Two qubits with XY exchange, and two modes with longitudinal and transverse coupling

With Pauli matrices X, Y, Z and untruncated oscillators a and b, in units of a's quantum,
H = Z₁ + 2Z₂ − 0.5(X₁X₂ + Y₁Y₂) + a†a + b†b + 0.5(Z₁ + Z₂)(a + a†) + 0.4X₁(b + b†).
Bound the ground energy E from below, by sums of squares and by constraints on the ground state's moments.

Bounds are rounded outwards (lower ones down, upper ones up). Gaps and percentages come from the printed numbers, unless stated otherwise.

H is real and commutes with Z₁Z₂(−1)^(b†b). A Ritz state with up to 12 quanta gives E ≤ −4.03531490, which is S ≈ 1.04 below the uncoupled level at −3.000. Dropping the squares A†A with A = 0.5(Z₁ + Z₂) + a and A†A with A = 0.4X₁ + b leaves −0.66 + Z₁ + 2Z₂ − 0.5(X₁X₂ + Y₁Y₂ + Z₁Z₂), so E ≥ −4.1600, a gap of 0.12 S.

Any other squares A†A may be dropped too, if what remains acts on the qubits alone. Letting A combine a, a†, b, b† and qubit operators of the same symmetry gives −4.0439, closing 93% of that gap. Further terms in A, the best pair first, with the runners-up in brackets:
iY₁Z₂b and iY₁Z₂b†: −4.0384, 98% closed (in their place, the pair with iY₁Z₂a would reach about −4.0384 and that with iY₁a −4.0384).
Z₁a and Z₁a†: −4.03579, 99.6% closed (in their place, the pair with Z₁Z₂a would reach about −4.03579 and that with X₁b −4.03742).
X₁b and X₁b†: −4.035366, 99.96% closed (in their place, the pair with X₁Z₂b would reach about −4.035375 and that with X₂b −4.035742).

Pruned and rounded, such a certificate is H = R + Σ Qᵢⱼvᵢ†vⱼ, with Q positive semidefinite and given by its lower triangle:
v = (Z₁, Z₂, Z₁Z₂, a, a†, Z₁a, iY₁Z₂b, iY₁Z₂b†),
Q = [0.254; 0.27, 0.939; 0.027, 0.72, 0.775; 0.501, 0.511, 0.019, 0.996; −0.001, −0.011, −0.019, 0, 0.003; 0, 0, 0, 0, 0, 0.001; 0.021, 0.105, 0.269, −0.001, −0.047, 0, 0.972; −0.021, 0.105, 0.131, −0.047, −0.001, 0, 0, 0.028].
Expanding reproduces H's terms with oscillators, here up to adjoints:
Z₁a: 0.501 − 0.001 = 0.5
Z₂a: 0.511 − 0.011 = 0.5
X₁b: 0.269 + 0.131 = 0.4
a†a: 0.996 + 0.003 + 0.001 = 1
b†b: 0.972 + 0.028 = 1
iY₁b: 0.105 − 0.105 = 0
Z₁Z₂a: 0.019 − 0.019 = 0
X₁Z₂b: 0.021 − 0.021 = 0
iY₁Z₂ab: 0.047 − 0.047 = 0
iY₁Z₂b†a: 0.001 − 0.001 = 0
What remains is R = −1.999 − 0.44Z₁ + 1.946Z₂ − 0.5(X₁X₂ + Y₁Y₂) − 0.54Z₁Z₂, whose lowest eigenvalue gives E ≥ −4.047. This short version closes 91% of the first gap.

Allowing every A that is linear in the oscillators is the same as minimizing ⟨H⟩ over moments of degree 2 with all ⟨A†A⟩ ≥ 0, and gives −4.035344. An eigenstate also has ⟨[H, O]⟩ = 0, which that optimum violates. For example, with shares from unrounded bounds:
[H, Z₁Z₂a] = −0.5(Z₁ + Z₂) − Z₁Z₂a − 0.8i(Y₁Z₂ab + Y₁Z₂b†a) has the mean −2.3e-4. Imposed alone, it closes under 1% of what is left.
[H, Z₁a] = −0.5 − 0.5Z₁Z₂ − Z₁a − i(X₁Y₂a − Y₁X₂a) − 0.8i(Y₁ab + Y₁b†a) has the mean 2.2e-4. Imposed alone, it closes under 1% of what is left.
A ground state has ⟨O†[H, O]⟩ ≥ 0 as well, since O cannot lower its energy. The cases that limit the fourth moments are
O = a²: ⟨Z₁a†²a + Z₂a†²a + 2a†²a²⟩ ≤ 0.
O = ab: ⟨0.4X₁a†b†a + 0.5(Z₁a†b†b + Z₂a†b†b) + 2a†b†ab⟩ ≤ 0.
O = b²: ⟨0.8X₁b†²b + 2b†²b²⟩ ≤ 0.

In the table O runs over the products whose commutator fits the degree, and ⟨Oᵢ†[H, Oⱼ]⟩ is a positive matrix.
constraints | moments | lower bound | gap/S | time
degree 2: squares | 65 | −4.035344 | 2.8e-5 | 30 ms
and [H, O] | 65 | −4.035331 | 1.5e-5 | 30 ms
and O†[H, O] | 65 | −4.035331 | 1.5e-5 | 80 ms
degree 4: squares alone | 291 | −4.035344 | 2.8e-5 | 0.3 s
and O†[H, O] for O = a², ab, b² | 291 | −4.03531571 | 7.8e-7 | 0.3 s
and [H, O] | 291 | −4.03531542 | 5.0e-7 | 0.4 s
and O†[H, O] | 291 | −4.03531492* | 1.9e-8 | 0.8 s
*Proved, but the solver was too inaccurate to tell whether these constraints give more.
Squares of degree 4 alone gain nothing, as their quartic terms cannot cancel. The solver's residuals are bounded with the ground state's ‖aᵏψ‖ ≤ 1 and ‖bᵏψ‖ ≤ 0.4ᵏ, which follow from taking those powers for O. Maximizing ⟨H⟩ under the last row's constraints gives E ≤ −4.0353148 with no trial state.

With ⟨H⟩ held below the Ritz bound, the sixth row encloses these moments of the equal mixture of ground states:
moment | first row's optimum (uncertified) | proved
⟨Z₁⟩ | −0.984 | [−0.9840, −0.9839]
⟨Z₂⟩ | −1.000 | [−0.9997, −0.9996]
⟨X₁X₂⟩ | 0.004 | [0.0036, 0.0037]
⟨Y₁Y₂⟩ | 0.001 | [0.0012, 0.0013]
⟨Z₁a⟩ | −0.979 | [−0.9789, −0.9788]
⟨Z₂a⟩ | −0.991 | [−0.9916, −0.9915]
⟨X₁b⟩ | −0.091 | [−0.0910, −0.0909]
⟨a²⟩ | 0.985 | [0.9851, 0.9852]
⟨a†a⟩ | 0.984 | [0.9839, 0.9840]